Testing a trial state with one node for a linear-plus-quadratic potential in four dimensions

(a) A particle in four dimensions has H = −∇² + V with V = r²/2 − r/4 (ħ²/2m = 1). E₀ < E₁ < … are its levels among radial states. Here ∇²ψ = ψ″ + 3ψ′/r, with weight r³. The state ψ = (r − 13/6)φ with φ = e^(−r) has as many nodes as the eigenfunction of E₁, and mean energy C. Prove or refute the claim E₁ ≤ C.
(b) As in (a), with V = 2r² − r/4, ψ = (r − 3/2)φ and φ = e^(−2r).
(c) As in (a), with V = 9r² − r/4, ψ = (r − 1)φ and φ = e^(−3r).

Bounds are rounded outwards (lower ones down, upper ones up), and C is rounded towards E₁. Gaps and percentages come from the rounded numbers as printed.

(a) The variational principle covers the trial state only if it is orthogonal to the exact lowest state. Here ψ′/φ = 19/6 − r. Averaging over the normalized φ², ⟨rⁿ⁺¹⟩/⟨rⁿ⟩ = (n + 4)/2, so ⟨r⟩ = 2, ⟨r²⟩ = 5, ⟨r³⟩ = 15 and ⟨r⁴⟩ = 105/2. Then
  norm = ⟨r² − 13r/3 + 169/36⟩ = 5 − 26/3 + 169/36 = 37/36
  kinetic = ⟨r² − 19r/3 + 361/36⟩ = 5 − 38/3 + 361/36 = 85/36
  potential = ⟨r⁴/2 − 29r³/12 + 247r²/72 − 169r/144⟩ = 105/4 − 145/4 + 1235/72 − 169/72 = 173/36
so C = (85/36 + 173/36)/(37/36) = 258/37 > 6.97.

The harmonic potential V₀ = 4r²/9 has levels eₙ = (2/3)(4n + 4). Since
  V − V₀ + 9/32 = r²/18 − r/4 + 9/32 = (1/18)(r − 9/4)² ≥ 0
min–max gives E₁ ≥ 16/3 − 9/32 = 485/96.

A second Ritz value is always an upper bound. Take φ = r^(5/2) e^(−5r/2) and the orthogonal χ = (r − 9/5)φ. Matrix elements are taken as (g, Hh) = ∫(g′h′ + Vgh). Averaging over the normalized φ², ⟨rⁿ⁺¹⟩/⟨rⁿ⟩ = (n + 9)/5, so ⟨1/r²⟩ = 25/56, ⟨1/r⟩ = 5/8, ⟨r⟩ = 9/5, ⟨r²⟩ = 18/5, ⟨r³⟩ = 198/25 and ⟨r⁴⟩ = 2376/125. Then
  (φ, Hφ) = ⟨r²/2 − r/4 + 25/4 − 25/(2r) + 25/(4r²)⟩ = 9/5 − 9/20 + 25/4 − 125/16 + 625/224 = 2887/1120
  (φ, Hχ) = ⟨r³/2 − 23r²/20 + 67r/10 − 105/4 + 125/(4r) − 45/(4r²)⟩ = 99/25 − 207/50 + 603/50 − 105/4 + 625/32 − 1125/224 = 389/2800
  (χ, Hχ) = ⟨r⁴/2 − 41r³/20 + 877r²/100 − 4081r/100 + 173/2 − 72/r + 81/(4r²)⟩ = 1188/125 − 4059/250 + 7893/250 − 36729/500 + 173/2 − 45 + 2025/224 = 53821/28000
  ‖χ‖² = ⟨r² − 18r/5 + 81/25⟩ = 18/5 − 162/25 + 81/25 = 9/25
The Ritz values solve (E − 2887/1120)(E − 53821/10080) = 151321/2822400, so E₀ ≤ 19951/5040 − √((13919/10080)² + 151321/2822400) < 2.56 and E₁ ≤ 19951/5040 + √((13919/10080)² + 151321/2822400) < 5.36. That is less than C, so the claim is true here.

So 5.05 ≤ E₁ ≤ 5.36, a gap of 12% of the spacing E₁ − E₀ (2.68). Numerically (uncertified) E₁ ≈ 5.107. On the same scale the lower bound misses it by 2.1%, and the upper by 9.4%.

(b) Here ψ′/φ = 4 − 2r. Averaging over the normalized φ², ⟨rⁿ⁺¹⟩/⟨rⁿ⟩ = (n + 4)/4, so ⟨r⟩ = 1, ⟨r²⟩ = 5/4, ⟨r³⟩ = 15/8 and ⟨r⁴⟩ = 105/32. Then
  norm = ⟨r² − 3r + 9/4⟩ = 5/4 − 3 + 9/4 = 1/2
  kinetic = ⟨4r² − 16r + 16⟩ = 5 − 16 + 16 = 5
  potential = ⟨2r⁴ − 25r³/4 + 21r²/4 − 9r/16⟩ = 105/16 − 375/32 + 105/16 − 9/16 = 27/32
so C = (5 + 27/32)/(1/2) = 187/16 > 11.687.

The harmonic potential V₀ = 19321r²/10000 has levels eₙ = (139/100)(4n + 4). Since
  V − V₀ + 15/64 = 679r²/10000 − r/4 + 15/64 = (1/15)(r − 15/8)² + 37r²/30000 ≥ 0
min–max gives E₁ ≥ 278/25 − 15/64 = 17417/1600.

Take φ = r^(3/2) e^(−3r) and the orthogonal χ = (r − 7/6)φ. Averaging over the normalized φ², ⟨rⁿ⁺¹⟩/⟨rⁿ⟩ = (n + 7)/6, so ⟨1/r²⟩ = 6/5, ⟨1/r⟩ = 1, ⟨r⟩ = 7/6, ⟨r²⟩ = 14/9, ⟨r³⟩ = 7/3 and ⟨r⁴⟩ = 35/9. Then
  (φ, Hφ) = ⟨2r² − r/4 + 9 − 9/r + 9/(4r²)⟩ = 28/9 − 7/24 + 9 − 9 + 27/10 = 1987/360
  (φ, Hχ) = ⟨2r³ − 31r²/12 + 223r/24 − 45/2 + 57/(4r) − 21/(8r²)⟩ = 14/3 − 217/54 + 1561/144 − 45/2 + 57/4 − 63/20 = 191/2160
  (χ, Hχ) = ⟨2r⁴ − 59r³/12 + 443r²/36 − 5233r/144 + 93/2 − 21/r + 49/(16r²)⟩ = 70/9 − 413/36 + 3101/162 − 36631/864 + 93/2 − 21 + 147/40 = 28843/12960
  ‖χ‖² = ⟨r² − 7r/3 + 49/36⟩ = 14/9 − 49/18 + 49/36 = 7/36
The Ritz values solve (E − 1987/360)(E − 28843/2520) = 36481/907200, so E₀ ≤ 2672/315 − √((2489/840)² + 36481/907200) < 5.513 and E₁ ≤ 2672/315 + √((2489/840)² + 36481/907200) < 11.453. That is less than C, so the claim is true here.

So 10.885 ≤ E₁ ≤ 11.453, a gap of 10% of the spacing E₁ − E₀ (5.55). Numerically (uncertified) E₁ ≈ 10.9278. On the same scale the lower bound misses it by 0.77%, and the upper by 9.5%.

(c) Here ψ′/φ = 4 − 3r. Averaging over the normalized φ², ⟨rⁿ⁺¹⟩/⟨rⁿ⟩ = (n + 4)/6, so ⟨r⟩ = 2/3, ⟨r²⟩ = 5/9, ⟨r³⟩ = 5/9 and ⟨r⁴⟩ = 35/54. Then
  norm = ⟨r² − 2r + 1⟩ = 5/9 − 4/3 + 1 = 2/9
  kinetic = ⟨9r² − 24r + 16⟩ = 5 − 16 + 16 = 5
  potential = ⟨9r⁴ − 73r³/4 + 19r²/2 − r/4⟩ = 35/6 − 365/36 + 95/18 − 1/6 = 29/36
so C = (5 + 29/36)/(2/9) = 209/8 = 26.125.

The harmonic potential V₀ = 22201r²/2500 has levels eₙ = (149/50)(4n + 4). Since
  V − V₀ + 21/160 = 299r²/2500 − r/4 + 21/160 = (5/42)(r − 21/20)² + 29r²/52500 ≥ 0
min–max gives E₁ ≥ 596/25 − 21/160 = 18967/800.

Take φ = r² e^(−5r) and the orthogonal χ = (r − 4/5)φ. Averaging over the normalized φ², ⟨rⁿ⁺¹⟩/⟨rⁿ⟩ = (n + 8)/10, so ⟨1/r²⟩ = 50/21, ⟨1/r⟩ = 10/7, ⟨r⟩ = 4/5, ⟨r²⟩ = 18/25, ⟨r³⟩ = 18/25 and ⟨r⁴⟩ = 99/125. Then
  (φ, Hφ) = ⟨9r² − r/4 + 25 − 20/r + 4/r²⟩ = 162/25 − 1/5 + 25 − 200/7 + 200/21 = 6422/525
  (φ, Hχ) = ⟨9r³ − 149r²/20 + 126r/5 − 45 + 22/r − 16/(5r²)⟩ = 162/25 − 1341/250 + 504/25 − 45 + 220/7 − 160/21 = 449/5250
  (χ, Hχ) = ⟨9r⁴ − 293r³/20 + 779r²/25 − 1754r/25 + 65 − 112/(5r) + 64/(25r²)⟩ = 891/125 − 2637/250 + 14022/625 − 7016/125 + 65 − 32 + 128/21 = 52039/26250
  ‖χ‖² = ⟨r² − 8r/5 + 16/25⟩ = 18/25 − 32/25 + 16/25 = 2/25
The Ritz values solve (E − 6422/525)(E − 52039/2100) = 201601/2205000, so E₀ ≤ 25909/1400 − √((26351/4200)² + 201601/2205000) < 12.226 and E₁ ≤ 25909/1400 + √((26351/4200)² + 201601/2205000) < 24.788. That is less than C, so the claim is true here.

So 23.708 ≤ E₁ ≤ 24.788, a gap of 9.1% of the spacing E₁ − E₀ (11.9). Numerically (uncertified) E₁ ≈ 23.7358. On the same scale the lower bound misses it by 0.23%, and the upper by 8.8%.